Proving Temple's hypothesis for ¹A′, ³A′ and ³A″ in LiHeH⁴⁺ (isosceles triangle with apex angle 90°, R = 0.8 bohr)

Two electrons move in the continuum around fixed nuclei: Li and H are each a distance R from He, at an angle of 90°, where R = 0.8. In atomic units Ĥ = h₁ + h₂ + 1/r₁₂, with h = −∇²/2 − 3/r_Li − 2/r_He − 1/r_H. Energies omit the nuclear repulsion, 2/0.8 + 6/0.8 + 3/1.1314 ≈ 12.652. The point group is Cs, with Li at (0.42, 0, 0), He at (−0.34, −0.25, 0) and H at (−0.59, 0.51, 0). In each of the sectors ¹A′ (totally symmetric), ³A′ and ³A″ (transforming like z), the levels are E₀ ≤ E₁ ≤ …, with each multiplet counted once. How much repulsion must a bound on E₁ keep for Temple's inequality to bound E₀?

Bounds are rounded outwards (lower ones and ρ down, upper ones up). Gaps and widths come from the printed numbers, and the gaps are rounded up.

For a normalized ψ of K symmetrized correlated Gaussians, λ = ⟨Ĥ⟩ is an upper bound and r = (Ĥ − λ)ψ is the residual. If λ < ρ ≤ E₁, then (Ĥ − E₀)(Ĥ − ρ) ≥ 0, which gives Temple's E₀ ≥ λ − ‖r‖²/(ρ − λ). Even with half its kinetic energy, h is certified to stay above −12.9. So with T the electrons' kinetic energy and any s > 0, Ĥ + c ≥ (T + s)/2 for c = 25.8 + s/2. Dividing the product by Ĥ + c discounts the residual's short wavelengths, and gives the weighted bound E₀ ≥ λ − μ(ρ + c)/(ρ − λ) for a certified μ ≥ 2⟨r|(T + s)⁻¹|r⟩. Both norms are rounded up far enough to cover the rounding of λ.

The states of h below −0.85 are counted by the eigenvalues above 1 of its Birman–Schwinger kernel. Expanding that in 1950 Sturmians, with a bound on the rest, shows that eigenvalue number 31 is at most 0.951, so there are only 30: 20×a′ + 10×a″. Gaussian orbitals |i⟩ approximate those, and 6×a′ + 3×a″ more, marked °, allow for correlation. Bounds on their residuals prove h ≥ Σ eᵢ|i⟩⟨i| − 0.85(1 − P), where P projects on all 39. These are the main ones used below, with their radius about the centre of charge, their mean inverse distance from each kind of centre (which shows where they sit) and their e:

orbital | √⟨r²⟩ | ⟨1/r_Li⟩ | ⟨1/r_He⟩ | ⟨1/r_H⟩ | e
1a′ | 0.613 | 2.73 | 1.69 | 1.04 | −8.229
2a′ | 0.858 | 1.67 | 1.93 | 1.26 | −5.187
3a′ | 1.12 | 1.02 | 1.15 | 1.29 | −3.828
1a″ | 1.19 | 1.04 | 1.00 | 0.84 | −3.492
4a′ | 1.6 | 0.91 | 0.79 | 0.63 | −2.917
5a′ | 1.9 | 0.77 | 0.76 | 0.80 | −2.218
7a′ | 2.0 | 0.67 | 0.67 | 0.60 | −2.040
2a″ | 1.9 | 0.66 | 0.65 | 0.64 | −1.993
3a″ | 2.0 | 0.59 | 0.60 | 0.58 | −1.880
9a′ | 2.5 | 0.52 | 0.55 | 0.57 | −1.778
4a″ | 2.6 | 0.52 | 0.51 | 0.46 | −1.694
11a′ | 3.6 | 0.41 | 0.41 | 0.43 | −1.211
7a″ | 3.7 | 0.37 | 0.37 | 0.36 | −1.119
19a′ | 4.5 | 0.31 | 0.32 | 0.33 | −1.028
11a″° | 2.0 | 1.10 | 1.01 | 0.96 | −0.293
24a′° | 1.9 | 1.68 | 1.34 | 0.96 | −0.176
25a′° | 2.0 | 1.35 | 1.75 | 0.90 | −0.124

Without repulsion a configuration has its bare energy, the sum of its e. A state with an electron outside P is only known to lie above −8.229 − 0.85 = −9.079, a ceiling on every bound from these orbitals. Bazley's projection restores part of the repulsion: by Cauchy–Schwarz, 1/r₁₂ is at least the operator that is (Q r₁₂ Q)⁻¹ on a set Q of configurations and 0 elsewhere, so that replacement lowers every level. A bound is set either by an eigenvalue of the matrix inside Q or by something left outside. Q starts from the lowest two configurations. Each later step adds the lowest one outside if that holds the bound down, and otherwise the one that gains most at that step. The first few give a certificate: with their bare energies D on a diagonal and a rounded matrix M ≥ Q r₁₂ Q, completing squares in D + M⁻¹ − x leaves as many negative ones as there are eigenvalues below x. That is done with the exact M⁻¹ and shown rounded, without terms under 0.0005, and rounding M and x can leave it a little below the table's row for the same configurations. The conclusions use each table's last row, and not these short certificates. Each table also shows how far below λ the two bounds on E₀ fall with that ρ, rounded up.

¹A′ has 26·27/2 (a′⊗a′) + 13·14/2 (a″⊗a″) = 442 configurations. With K = 256 (55 s), λ = −14.7763941, ‖r‖² = 0.417, s = 5, c = 28.3 and μ = 8.84×10⁻⁶.

added to Q | its bare energy | ρ set by | ρ | ρ − λ | Temple gap | weighted gap
nothing |  | 1a′ 2a′ | −13.416 | 1.3603941 | 0.307 | 0.0000968
(1a′)² | −8.229 − 8.229 = −16.458 | 1a′ 2a′ | −13.416 | 1.3603941 | 0.307 | 0.0000968
1a′ 2a′ | −8.229 − 5.187 = −13.416 | Q's matrix | −12.192 | 2.5843941 | 0.162 | 0.0000551
1a′ 5a′ | −8.229 − 2.218 = −10.447 | Q's matrix | −12.163 | 2.6133941 | 0.160 | 0.0000546
1a′ 24a′° | −8.229 − 0.176 = −8.405 | Q's matrix | −12.148 | 2.6283941 | 0.159 | 0.0000544
1a′ 7a′ | −8.229 − 2.040 = −10.269 | Q's matrix | −12.138 | 2.6383941 | 0.159 | 0.0000542
1a′ 11a′ | −8.229 − 1.211 = −9.440 | Q's matrix | −12.128 | 2.6483941 | 0.158 | 0.0000540
all 442 |  | Q's matrix | −11.987 | 2.7893941 | 0.150 | 0.0000517

Dropping the repulsion already gives ρ > λ. For the first three, with x = −12.166:

rows of M | rows of M⁻¹, to four decimals | diagonal of D + M⁻¹ − x
0.742  −0.111  −0.022 | 1.3774  0.1910  0.0378 | −2.9146
−0.111  0.842  −0.209 | 0.1910  1.2482  0.1427 | −0.0018
−0.022  −0.209  1.858 | 0.0378  0.1427  0.5547 | 2.2737

The quadratic form is about −2.915(v₁ − 0.066v₂ − 0.013v₃)² + 2.274(v₃ + 0.064v₂)² + 0.0015v₂². Outside Q nothing is below 1a′ 3a′ at −12.057, so E₁ ≥ −12.166, against the table's −12.163.

³A′ has 26·25/2 (a′⊗a′) + 13·12/2 (a″⊗a″) = 403 configurations. With K = 256 (53 s), λ = −12.420041, ‖r‖² = 0.483, s = 5, c = 28.3 and μ = 2.08×10⁻⁵.

added to Q | its bare energy | ρ set by | ρ | ρ − λ | Temple gap | weighted gap
nothing |  | 1a′ 3a′ | −12.057 | 0.363041 | 1.34 | 0.000931
1a′ 2a′ | −8.229 − 5.187 = −13.416 | 1a′ 3a′ | −12.057 | 0.363041 | 1.34 | 0.000931
1a′ 3a′ | −8.229 − 3.828 = −12.057 | Q's matrix | −11.270 | 1.150041 | 0.420 | 0.000309
1a′ 9a′ | −8.229 − 1.778 = −10.007 | Q's matrix | −11.255 | 1.165041 | 0.415 | 0.000305
3a′ 4a′ | −3.828 − 2.917 = −6.745 | Q's matrix | −11.245 | 1.175041 | 0.412 | 0.000302
1a′ 25a′° | −8.229 − 0.124 = −8.353 | Q's matrix | −11.238 | 1.182041 | 0.409 | 0.000301
1a′ 19a′ | −8.229 − 1.028 = −9.257 | Q's matrix | −11.231 | 1.189041 | 0.407 | 0.000299
all 403 |  | Q's matrix | −11.186 | 1.234041 | 0.392 | 0.000289

Dropping the repulsion already gives ρ > λ. For the first three, with x = −11.256:

rows of M | rows of M⁻¹, to four decimals | diagonal of D + M⁻¹ − x
1.136  −0.033  0.000 | 0.8810  0.0234  0.0027 | −1.2790
−0.033  1.273  −0.283 | 0.0234  0.8066  0.0921 | 0.0056
0.000  −0.283  2.478 | 0.0027  0.0921  0.4141 | 1.6631

The quadratic form is about 1.663(v₃ + 0.002v₁ + 0.055v₂)² − 1.279(v₁ − 0.018v₂)² + 0.0010v₂². Outside Q nothing is below 1a′ 4a′ at −11.146, so E₁ ≥ −11.256, against the table's −11.255.

³A″ has 26·13 (a′⊗a″) = 338 configurations. With K = 256 (76 s), λ = −10.848626, ‖r‖² = 0.287, s = 5, c = 28.3 and μ = 4.41×10⁻⁵.

added to Q | its bare energy | ρ set by | ρ | ρ − λ | Temple gap | weighted gap
nothing |  | 1a′ 2a″ | −10.222 | 0.626626 | 0.459 | 0.001273
1a′ 1a″ | −8.229 − 3.492 = −11.721 | 1a′ 2a″ | −10.222 | 0.626626 | 0.459 | 0.001273
1a′ 2a″ | −8.229 − 1.993 = −10.222 | 1a′ 3a″ | −10.109 | 0.739626 | 0.389 | 0.001085
1a′ 3a″ | −8.229 − 1.880 = −10.109 | 1a′ 4a″ | −9.923 | 0.925626 | 0.311 | 0.000876
1a′ 4a″ | −8.229 − 1.694 = −9.923 | Q's matrix | −9.685 | 1.163626 | 0.247 | 0.000706
1a′ 7a″ | −8.229 − 1.119 = −9.348 | Q's matrix | −9.674 | 1.174626 | 0.245 | 0.000700
1a′ 11a″° | −8.229 − 0.293 = −8.522 | Q's matrix | −9.662 | 1.186626 | 0.242 | 0.000693
all 338 |  | Q's matrix | −9.646 | 1.202626 | 0.239 | 0.000685

Dropping the repulsion already gives ρ > λ. For the first three, with x = −9.685:

rows of M | rows of M⁻¹, to four decimals | diagonal of D + M⁻¹ − x
1.295  −0.084  −0.026 | 0.7747  0.0348  0.0099 | −1.2613
−0.084  1.868  0.014 | 0.0348  0.5369  −0.0033 | −0.0001
−0.026  0.014  1.978 | 0.0099  −0.0033  0.5057 | 0.0817

The quadratic form is about −1.261(v₁ − 0.028v₂ − 0.008v₃)² + 0.0818(v₃ − 0.038v₂)² + 0.0008v₂². Outside Q nothing is below 1a′ 4a″ at −9.923, so E₁ ≥ −9.923.

Below, E₀ is enclosed by λ and the smallest gap. Separate Ritz calculations bound E₁ from above. The width of E₀'s enclosure is given relative to the ionization energy (the ion's ground energy, from a separate trial function, less this level's upper bound: −8.225 + 14.776 = 6.551 for ¹A′, −8.225 + 12.420 = 4.195 for ³A′, −8.225 + 10.848 = 2.623 for ³A″).

sector | leading configurations of E₀ → E₁ (uncertified) | E₀ | width | E₁ | E₁ − E₀
¹A′ | (1a′)² (97%) → 1a′ 2a′ (95%) | [−14.7764458, −14.7763941] | 0.00079% | [−11.987, −11.871] | [2.789, 2.906]
³A′ | 1a′ 2a′ (99%) → 1a′ 3a′ (98%) | [−12.420330, −12.420041] | 0.0069% | [−11.186, −11.166] | [1.234, 1.255]
³A″ | 1a′ 1a″ (98%) → 1a′ 2a″ (94%) | [−10.849311, −10.848626] | 0.026% | [−9.646, −9.622] | [1.202, 1.228]

The second Ritz value of ψ's Gaussians, −11.866 in ¹A′, −11.103 in ³A′ and −9.549 in ³A″, is above E₁ and would be a false ρ. The lowest triplet is ³A′, as the same methods give ³A″ ≥ −10.849311.